Choosing N-representability conditions beyond P, Q and G: 6 electrons in 5 orbitals of isoxazole with its C5–H8 bond stretched to 1.50 Å

Isoxazole (C₃H₃NO, SMILES c1cnoc1, with its heavy atoms numbered from the left), with its C5–H8 bond stretched from 1.07 to 1.50 Å. Bond lengths in Å: C1–C5 1.36. We keep 6 electrons in 5 delocalized RHF/6-31G orbitals, named by their main parts, and freeze the other 30. Filled in the mean field: 1 = p(O) + π(C1–C5), 2 = σ(C5–H8), 3 = p(O) − π(C1–C5). Empty: 4 = π*(C1–C5), 5 = σ*(C5–H8).

H = Σ h_pq E_pq + ½ Σ (pq|rs)(E_pq E_rs − δ_qr E_ps), where E_pq = a_p†a_q + b_p†b_q, and a and b annihilate up and down electrons. Our bounds are for this finite model, defined by these rounded integrals, with h_pq = h_qp, (pq|rs) = (qp|rs) = (rs|pq) and all others zero. All energies are in millihartree.
h11 = −2433, h22 = −2335, h33 = −1955, h44 = −1884, h55 = −1833, h13 = −14, h14 = 80, h25 = −285, h34 = −226
(11|11) = 589, (11|22) = 306, (11|33) = 342, (11|44) = 384, (11|55) = 303, (22|22) = 579, (22|33) = 276, (22|44) = 368, (22|55) = 563, (33|33) = 394, (33|44) = 398, (33|55) = 271, (44|44) = 467, (44|55) = 361, (55|55) = 594
(12|12) = 8, (13|13) = 78, (14|14) = 69, (15|15) = 6, (23|23) = 7, (24|24) = 26, (25|25) = 165, (34|34) = 103, (35|35) = 5, (45|45) = 19
(11|13) = 104, (11|14) = 60, (11|25) = 72, (11|34) = 94, (22|13) = −36, (22|14) = −67, (22|25) = 27, (22|34) = 72, (33|13) = −24, (33|14) = 5, (33|25) = 63, (33|34) = −36, (44|13) = −38, (44|14) = −36, (44|25) = 105, (44|34) = 14, (55|13) = −34, (55|14) = −64, (55|25) = −9, (55|34) = 70
(12|15) = 6, (12|23) = −7, (12|24) = −14, (12|35) = −6, (12|45) = −11, (13|14) = 57, (13|25) = −16, (13|34) = 32, (14|25) = −30, (14|34) = −21, (15|23) = −5, (15|24) = −10, (15|35) = −5, (15|45) = −9, (23|24) = 13, (23|35) = 5, (23|45) = 10, (24|35) = 10, (24|45) = 21, (25|34) = 30, (35|45) = 9

How cheaply can we bound the energy E of the lowest singlet to within 0.5? The variational 2-RDM (two-electron reduced density matrix) lower bound, or bootstrap, is a semidefinite program. Its unknowns are the one- and two-body moments (expectation values), and it minimizes ⟨H⟩ under conditions that the true state meets. The moments that it finds, the minimizer, need not be those of any state. They can be taken real, and averaged over spin rotations and the changes of orbitals' signs that leave H unchanged. We start with the sum rules ⟨N⟩ = 6, ⟨E_pq N⟩ = 6⟨E_pq⟩ and ⟨S²⟩ = 0, and with ⟨O†O⟩ ≥ 0 for every O that removes two electrons (the P condition), adds two (Q) or moves one (G). At each step we try further conditions, going on to larger ones, up to a limit, if none gains much. We shortlist them by their results, and from that list keep the cheapest that meets the target, or else the cheapest that gains at least half as much as the best.

For orbital 1, say, α1 = a1†a1, β1 = b1†b1, α1′ = 1 − α1, n1 = E11, m1 = 2 − n1, and z1 and d1 project on zero and double occupation. A configuration lists the number of electrons in each orbital. The upper bound comes from a truncated configuration-interaction (CI) trial state, here CI in the configurations 22200, 20202, 22020, 21111, 02220, 12120, 11211, 22110, 20022, 21201, 20220 and 21021, at −8423.50. Its main configurations, with their weights rounded down, are 22200 94.8%, 20202 2.3%, 22020 1.7%, 21111 0.24%, 02220 0.20%, 12120 0.18%. We build several such states with the help of full CI, which is affordable here, and pick one with a small error. Full CI also guides the search, by showing how much is left to gain. Numbers are computed in floating point unless they are called proved. Proved bounds are rounded outwards. Unproved energies and gains can be off by 1 in their last digit, as we round them so that they add up. Working uses the printed numbers, an expectation value given without working uses the unrounded moments, and a 0 may be a small number rounded.

Step 1. P, Q and G give −8426.11, which leaves a gap of 2.61. We show a few of the moments, rounded, in units of 10⁻⁴. We mostly pick ones that differ a lot from the trial state's, or that a test below depends on.
moment | meaning | trial state | minimizer
z2 | σ(C5–H8) empty | 247 | 272
m2m3 | holes in σ(C5–H8) times holes in orbital 3 | 46 | 149
m2n4 | holes in σ(C5–H8) times electrons in π*(C1–C5) | 71 | 180
m2n5 | holes in σ(C5–H8) times electrons in σ*(C5–H8) | 1020 | 1109
n4n5 | electrons in π*(C1–C5) times electrons in σ*(C5–H8) | 61 | 180
E52² | a pair from σ(C5–H8) to σ*(C5–H8) | −3074 | −3194
E32E54 | electrons from σ(C5–H8) to orbital 3 and from π*(C1–C5) to σ*(C5–H8) | −297 | −398
Against the trial state, the minimizer changes the terms of H that move no electrons by +4.03. Among the others, it saves most on moving a pair from σ(C5–H8) to σ*(C5–H8) (−1.97), then two electrons from σ(C5–H8) and orbital 3 to π*(C1–C5) and σ*(C5–H8) (−1.16), then a pair from orbital 3 to π*(C1–C5) (−1.15).
With K = n4 + n5 electrons excited, ⟨K(K − 1)⟩/⟨K⟩ would be 1 for double excitations alone. It is 1.04 in the trial state and 1.29 in the minimizer, whose excitations come in larger bunches.

To find the numbered tests, we scan thousands of simple inequalities at the minimizer, and pick a few that it breaks, favouring short ones with a large estimated gain.

Erdahl's T1 condition is ⟨O†O + OO†⟩ ≥ 0 for any sum O of products of three annihilators. The three-body terms cancel.
(1) This tests the amplitude for moving two electrons from σ(C5–H8) and π*(C1–C5) to orbital 3 and σ*(C5–H8) with the T1 operators u = a2b4a5, v = a1a5b5 and w = a3a5b5, writing (u,v) for ⟨u†v + vu†⟩.
(u,u) = ⟨α2β4α5 + α2′β4′α5′⟩ = ⟨α2′ − α2′β4 − α2′α5 + β4α5⟩ = 283 − 49 − 282 + 49 = 1
(v,v) = ⟨α1α5β5 + α1′α5′β5′⟩ = ⟨α1′ − α1′α5 − α1′β5 + α5β5⟩ = 44 − 7 − 10 + 272 = 299
(w,w) = ⟨α3α5β5 + α3′α5′β5′⟩ = ⟨α3′ − α3′α5 − α3′β5 + α5β5⟩ = 225 − 35 − 39 + 272 = 423
(u,v) = ⟨−a1†b5†b4a2⟩ = −36
(u,w) = ⟨−a3†b5†b4a2⟩ = 92
(v,w) = ⟨−a3†a1 + a3†a1α5 + a3†a1β5⟩ = −74 + 11 + 15 = −48
For O = 7u + v − w, (O,O) = 49(1) + 299 + 423 + 14(−36) − 14(92) − 2(−48) = −925, which is impossible. The trial state gives 44.

T2 is like T1, but for products of a creator followed by two annihilators.
(2) This tests the amplitude for moving two electrons from σ(C5–H8) and π*(C1–C5) to orbital 3 and σ*(C5–H8) with the T2 operators u = b2†a2a5, v = b1†a1a5 and w = b3†a2a4.
(u,u) = ⟨α2β2′α5 + α2′β2α5′⟩ = ⟨α2′ − α2′β2′ − α2′α5 + β2′α5⟩ = 283 − 272 − 282 + 272 = 1
(v,v) = ⟨α1β1′α5 + α1′β1α5′⟩ = ⟨α1′ − α1′β1′ − α1′α5 + β1′α5⟩ = 44 − 27 − 7 + 10 = 20
(w,w) = ⟨α2β3′α4 + α2′β3α4′⟩ = ⟨α2′ − α2′β3′ − α2′α4 + β3′α4⟩ = 283 − 40 − 41 + 219 = 421
(u,v) = ⟨−a1†b2†b1a2⟩ = −3
(u,w) = ⟨−a5†b3†b2a4⟩ = 92
(v,w) = 0
For O = 7u + 2v − w, (O,O) = 49(1) + 4(20) + 421 + 28(−3) − 14(92) − 4(0) = −822, which is impossible. The trial state gives 62.

Braces limit O to some orbitals. Three sets in braces give the orbitals for each of O's three factors. Doublet or quartet limits O to that spin.
A condition's cost is its number of Lagrange multipliers: one for an equation or inequality, and r(r + 1)/2 for each spin block with r rows, which makes 1000 for P, Q and G. Its least eigenvalue is that of its matrix at the current minimizer, in the moments' units, with a row for each distinct product of operators. Its gain is the rise in the bound when we add it and solve again.
To search for good orbitals for a type of condition, we estimate the gains of many choices, solve with up to three of the most promising, and list the best. Other candidates may just take the orbitals of a numbered test. In all we solve with 14 conditions, and list 9.
condition | cost | least eigenvalue | gain
(2) alone | 1 | – | 0.63
(1) alone | 1 | – | 0.65
(2) with any coefficients | 6 | −19 | 0.64
doublet T1 on {5}{2,3}{2,4,5} | 45 | −32 | 0.70
quartet T2 on {2,4,5} | 45 | −15 | 0.43
doublet T2 on {1,3,4}†{5}{2,5} | 45 | −36 | 0.93
T1 on {5}{4,5}{1,2,3} | 51 | −35 | 0.86
T2 on {1,3,4}†{5}{2,5} | 51 | −36 | 0.93
T1 on {5}{2,4,5}{1,2,3,4} | 151 | −38 | 1.11
We keep (1) alone, and the gap falls to 1.96.

Step 2.
moment | meaning | trial state | minimizer
m2n5 | holes in σ(C5–H8) times electrons in σ*(C5–H8) | 1020 | 1080
m3n5 | holes in orbital 3 times electrons in σ*(C5–H8) | 46 | 105
n4n5 | electrons in π*(C1–C5) times electrons in σ*(C5–H8) | 61 | 150
E41² | a pair from orbital 1 to π*(C1–C5) | −879 | −995
E52² | a pair from σ(C5–H8) to σ*(C5–H8) | −3074 | −3152
⟨K(K − 1)⟩/⟨K⟩ is 1.21, against 1.04 in the trial state.

(3) X = α2′ + β2′ + β4 − α5 − β5 takes integer values, so X(X − 1) ≥ 0.
⟨½X(X − 1)⟩ = ⟨α5 + β5 + α2′β2′ + α2′β4 + β2′β4 − α2′α5 − β2′α5 − α2′β5 − β2′β5 − β4α5 − β4β5 + α5β5⟩ = 279 + 279 + 265 + 38 + 30 − 275 − 265 − 265 − 275 − 45 − 30 + 258 = −6, which is impossible. The trial state gives 7.7. Mixing in 6/13.7 ≈ 44% of the trial state would repair it, so alone it can close at most that much of the gap.

(4) This tests the amplitude for moving a pair from π*(C1–C5) to σ*(C5–H8) with the T2 operators u = b4†a2a5 and v = b5†a2a4.
(u,u) = ⟨α2β4′α5 + α2′β4α5′⟩ = ⟨α5 + α2′β4 − α2′α5 − β4α5⟩ = 279 + 38 − 275 − 45 = −3, which is already impossible
(v,v) = ⟨α2α4β5′ + α2′α4′β5⟩ = ⟨α4 − α2′α4 + α2′β5 − α4β5⟩ = 263 − 30 + 265 − 45 = 453
(u,v) = ⟨−a5†b5†b4a4⟩ = −58
For O = 11u + v, (O,O) = 121(−3) + 453 + 22(−58) = −1186, which is impossible. The trial state gives 224.

We can ask that a few orbitals have a positive reduced density matrix, with only the electron numbers and spins that the other orbitals can complete. Its higher moments are new unknowns, shared with any other condition on those orbitals. A density matrix has a row for each allowed state. Higher moments are chosen to make the least eigenvalue as large as possible, even where kept conditions share them.
We solve with 16 conditions, and list 10.
condition | cost | least eigenvalue | gain
(3) alone | 1 | – | 0.05
T1 on {2,4,5} | 37 | −11 | 0.22
quartet T2 on {2,4,5} | 45 | −14 | 0.58
T2 on {4,5}†{2}{4,5} | 46 | −14 | 0.34
(4) for every choice of orbitals | 60 | – | 0.32
density matrix of {2,4,5} | 91 | −2.2 | 0.63
doublet T2 on {2,3,4}†{5}{2,4,5} | 120 | −19 | 0.36
T1 on {5}{2,4,5}{1,2,3,4} | 151 | −10 | 0.46
doublet T1 on {2}{3,4,5}{1,2,3,4,5} | 171 | −17 | 0.54
T1 on {2}{3,4,5}{1,2,4,5} | 174 | −17 | 0.44
The last addition has raised the gain of quartet T2 on {2,4,5} from 0.43 to 0.58. We keep quartet T2 on {2,4,5}, and the gap falls to 1.38.

Step 3. The unit is now 10⁻⁵.
moment | meaning | trial state | minimizer
d4 | π*(C1–C5) doubly occupied | 2251 | 2362
m1n5 | holes in orbital 1 times electrons in σ*(C5–H8) | 147 | 593
m2n5 | holes in σ(C5–H8) times electrons in σ*(C5–H8) | 10203 | 10659
n4n5 | electrons in π*(C1–C5) times electrons in σ*(C5–H8) | 612 | 1173
E52² | a pair from σ(C5–H8) to σ*(C5–H8) | −30741 | −31314

(5) This tests the amplitude for moving two electrons from σ(C5–H8) and π*(C1–C5) to orbital 3 and σ*(C5–H8) with the T1 operators u = a2b4a5, v = a2a4b5, w = a1a5b5 and x = a3a5b5.
(u,u) = ⟨α2β4α5 + α2′β4′α5′⟩ = ⟨α2′ − α2′β4 − α2′α5 + β4α5⟩ = 110
(v,v) = ⟨α2α4β5 + α2′α4′β5′⟩ = ⟨α2′ − α2′α4 − α2′β5 + α4β5⟩ = 264
(w,w) = ⟨α1α5β5 + α1′α5′β5′⟩ = ⟨α1′ − α1′α5 − α1′β5 + α5β5⟩ = 2744
(x,x) = ⟨α3α5β5 + α3′α5′β5′⟩ = ⟨α3′ − α3′α5 − α3′β5 + α5β5⟩ = 4375
(u,v) = ⟨−a4†b5†b4a5⟩ = −102
(u,w) = ⟨−a1†b5†b4a2⟩ = −358
(u,x) = ⟨−a3†b5†b4a2⟩ = 604
(v,w) = ⟨a1†a5†a4a2⟩ = 587
(v,x) = ⟨a3†a5†a4a2⟩ = −866
(w,x) = ⟨−a3†a1 + a3†a1α5 + a3†a1β5⟩ = −474
For O = 7u − 6v + 2w − 2x, (O,O) = 49(110) + 36(264) + 4(2744) + 4(4375) − 84(−102) + 28(−358) − 28(604) − 24(587) + 24(−866) − 8(−474) = −6078, which is impossible. The trial state gives 2656. So alone it can close at most 6078/8734 ≈ 70% of the gap.

(6) This tests the amplitude for moving two electrons from σ(C5–H8) and π*(C1–C5) to orbital 3 and σ*(C5–H8) with the T2 operators u = b4†a3a4, v = b4†a1a4 and w = b5†a2a4.
(u,u) = ⟨α3α4β4′ + α3′α4′β4⟩ = ⟨α4 − α3′α4 + α3′β4 − α4β4⟩ = 2523 − 2132 + 2074 − 2362 = 103
(v,v) = ⟨α1α4β4′ + α1′α4′β4⟩ = ⟨α4 − α1′α4 + α1′β4 − α4β4⟩ = 2523 − 413 + 363 − 2362 = 111
(w,w) = ⟨α2α4β5′ + α2′α4′β5⟩ = ⟨α4 − α2′α4 + α2′β5 − α4β5⟩ = 2523 − 221 + 2612 − 344 = 4570
(u,v) = ⟨a3†a1α4 − a3†a1β4⟩ = 665 − 613 = 52
(u,w) = ⟨−a3†b5†b4a2⟩ = 604
(v,w) = ⟨−a1†b5†b4a2⟩ = −358
For O = 5u − 4v − w, (O,O) = 25(103) + 16(111) + 4570 − 40(52) − 10(604) + 8(−358) = −2063, which is impossible. The trial state gives 1003. So alone it can close at most 2063/3066 ≈ 67% of the gap.

We solve with 26 conditions, and list 12. From a long list like this one we also drop some at random, but never the best of all.
condition | cost | least eigenvalue | gain
(5) alone | 1 | – | 0.09
(6) alone | 1 | – | 0.11
(6) with any coefficients | 6 | −49 | 0.14
(5) with any coefficients | 10 | −67 | 0.13
T1 on {1,3,4} | 37 | −83 | 0.11
quartet T2 on {1,2,3} | 45 | −29 | 0.01
doublet T1 on {4}{2,3,5}{1,2,3,4,5} | 171 | −110 | 0.13
T2 on {1,2,3,4}†{2}{4,5} | 172 | −39 | 0.07
T1 on {1,2,3,4} | 220 | −115 | 0.27
T2 on {4,5}†{1,4}{2,3,4} | 308 | −52 | 0.16
T1 on {3,4}{1,2,4}{2,3,4,5} | 423 | −157 | 0.29
quartet T2 on {2,4,5}†{1,3,4,5}{2,3,4,5} | 465 | −140 | 0.55
We keep T1 on {3,4}{1,2,4}{2,3,4,5}, and the gap falls to 1.09.

Step 4.
moment | meaning | trial state | minimizer
m1n5 | holes in orbital 1 times electrons in σ*(C5–H8) | 147 | 431
m2n4 | holes in σ(C5–H8) times electrons in π*(C1–C5) | 715 | 1033
m2n5 | holes in σ(C5–H8) times electrons in σ*(C5–H8) | 10203 | 10607
n4n5 | electrons in π*(C1–C5) times electrons in σ*(C5–H8) | 612 | 981
E52² | a pair from σ(C5–H8) to σ*(C5–H8) | −30741 | −31332
Against the trial state, the minimizer changes the terms of H that move no electrons by +2.27. Among the others, it saves most on moving a pair from σ(C5–H8) to σ*(C5–H8) (−0.98), then a pair from orbital 1 to π*(C1–C5) (−0.65), then a pair from orbital 3 to π*(C1–C5) (−0.41).

(7) This tests the amplitude for moving two electrons from σ(C5–H8) and π*(C1–C5) to orbital 3 and σ*(C5–H8) with the T1 operators u = a2b4a5, v = a2a3b5, w = a3a5b5 and x = a1a5b5.
(u,u) = ⟨α2β4α5 + α2′β4′α5′⟩ = ⟨α2′ − α2′β4 − α2′α5 + β4α5⟩ = 112
(v,v) = ⟨α2α3β5 + α2′α3′β5′⟩ = ⟨β5 + α2′α3′ − α2′β5 − α3′β5⟩ = 99
(w,w) = ⟨α3α5β5 + α3′α5′β5′⟩ = ⟨α3′ − α3′α5 − α3′β5 + α5β5⟩ = 4398
(x,x) = ⟨α1α5β5 + α1′α5′β5′⟩ = ⟨α1′ − α1′α5 − α1′β5 + α5β5⟩ = 2760
(u,v) = ⟨−a5†b4†b5a3⟩ = −39
(u,w) = ⟨−a3†b5†b4a2⟩ = 642
(u,x) = ⟨−a1†b5†b4a2⟩ = −348
(v,w) = ⟨a5†a2α3′ − a5†a2β5⟩ = −366
(v,x) = ⟨a1†a5†a3a2⟩ = 29
(w,x) = ⟨−a3†a1 + a3†a1α5 + a3†a1β5⟩ = −599
For O = 20u − 3v − 3w + 2x, (O,O) = 400(112) + 9(99) + 9(4398) + 4(2760) − 120(−39) − 120(642) + 80(−348) + 18(−366) − 12(29) − 12(−599) = −3635, which is impossible. The trial state gives 1985. So alone it can close at most 3635/5620 ≈ 65% of the gap.

T2′ extends T2 by letting each of its two squares add its own single annihilators, on any of the same orbitals, to O.
We solve with 16 conditions, and list 9.
condition | cost | least eigenvalue | gain
(7) alone | 1 | – | 0.03
(7) with any coefficients | 10 | −8.5 | 0.03
T1 on {1,3,4,5} | 220 | −35 | 0.06
doublet T2 on {1,3,4}†{1,4}{2,5} | 300 | −83 | 0.16
quartet T2 on {1,2,4,5} | 300 | −61 | 0.09
T2 on {1,3,4}†{1,4}{2,5} | 378 | −83 | 0.17
T1 on {2,4}{1,2,3,5}{1,2,3,5} | 451 | −77 | 0.09
T2′ on {1,3,4}†{1,4}{2,5} | 673 | −90 | 0.22
all of T1 | 875 | −117 | 0.42
We keep T2′ on {1,3,4}†{1,4}{2,5}, and the gap falls to 0.87.

Step 5. The unit is now 10⁻⁴.
moment | meaning | trial state | minimizer
d5 | σ*(C5–H8) doubly occupied | 244 | 252
n4 | electrons in π*(C1–C5) | 494 | 514
n5 | electrons in σ*(C5–H8) | 531 | 553
E52² | a pair from σ(C5–H8) to σ*(C5–H8) | −3074 | −3114
E53E45 | electrons from orbital 3 to σ*(C5–H8) and from σ*(C5–H8) to π*(C1–C5) | 11 | 1

(8) This tests the amplitude for moving two electrons from σ(C5–H8) and π*(C1–C5) to orbital 3 and σ*(C5–H8) with the T2 operators u = b5†a4a5, v = b5†a3a5, w = b5†a1a5 and x = b5†a2a4.
(u,u) = ⟨α4α5β5′ + α4′α5′β5⟩ = ⟨β5 + α4α5 − α4β5 − α5β5⟩ = 5
(v,v) = ⟨α3α5β5′ + α3′α5′β5⟩ = ⟨α5 − α3′α5 + α3′β5 − α5β5⟩ = 25
(w,w) = ⟨α1α5β5′ + α1′α5′β5⟩ = ⟨α5 − α1′α5 + α1′β5 − α5β5⟩ = 28
(x,x) = ⟨α2α4β5′ + α2′α4′β5⟩ = ⟨α4 − α2′α4 + α2′β5 − α4β5⟩ = 468
(u,v) = ⟨a4†a3α5 − a4†a3β5⟩ = −3
(u,w) = ⟨a4†a1α5 − a4†a1β5⟩ = 1
(u,x) = ⟨−a5†a2α4 + a5†a2β5⟩ = 38
(v,w) = ⟨a3†a1α5 − a3†a1β5⟩ = −2
(v,x) = ⟨a3†a5†a4a2⟩ = −87
(w,x) = ⟨a1†a5†a4a2⟩ = 56
For O = 8u − 5v + 3w − 2x, (O,O) = 64(5) + 25(25) + 9(28) + 4(468) − 80(−3) + 48(1) − 32(38) − 30(−2) + 20(−87) − 12(56) = −211, which is impossible. The trial state gives 158.

We solve with 11 conditions, and list 7.
condition | cost | least eigenvalue | gain
(8) with any coefficients | 10 | −2.0 | 0.02
doublet T2 on {1,3,4}†{2,5}{2,5} | 78 | −1.8 | 0.02
T2 on {5}†{2,5}{1,3,4} | 99 | −2.2 | 0.02
quartet T2 on {2,3,4,5} | 300 | −2.5 | 0.06
doublet T1 on {4,5}{1,2,3}{1,2,5} | 325 | −4.1 | 0.07
T1 on {2,5}{2,3,5}{1,2,3,4} | 328 | −4.7 | 0.10
all of T1 | 875 | −6.4 | 0.23
We keep all of T1, and the gap falls to 0.64.

We stop here, as the bound is within 0.3 of the exact energy.

These five additions cost 2017, and fall short of the target. Leaving out each addition in turn would lose 0.00, 0.00, 0.00, 0.03 and 0.23. For comparison, P, Q and G would leave 0.67 with all of T1 at a cost of 875, or 0.46 with all of T2′ at a cost of 10455.

For the conditions that we kept, the Lagrange multipliers write H as a constant plus terms with nonnegative expectation values (a sum-of-squares certificate, too long to print). Rounding them and the trial state, checking in exact arithmetic and rounding the result outwards proves −8424.14 ≤ E ≤ −8423.49.
Evaluating the certificate in the trial state shows where the remaining gap is, rounded so as to add up: 0.05 in P, 0.09 in Q, 0.33 in G, 0.03 in T2′ on {1,3,4}†{1,4}{2,5} and 0.14 in all of T1. The other conditions have under 0.01 each. Full CI gives −8423.93, so 0.43 of the gap is the trial state's own error.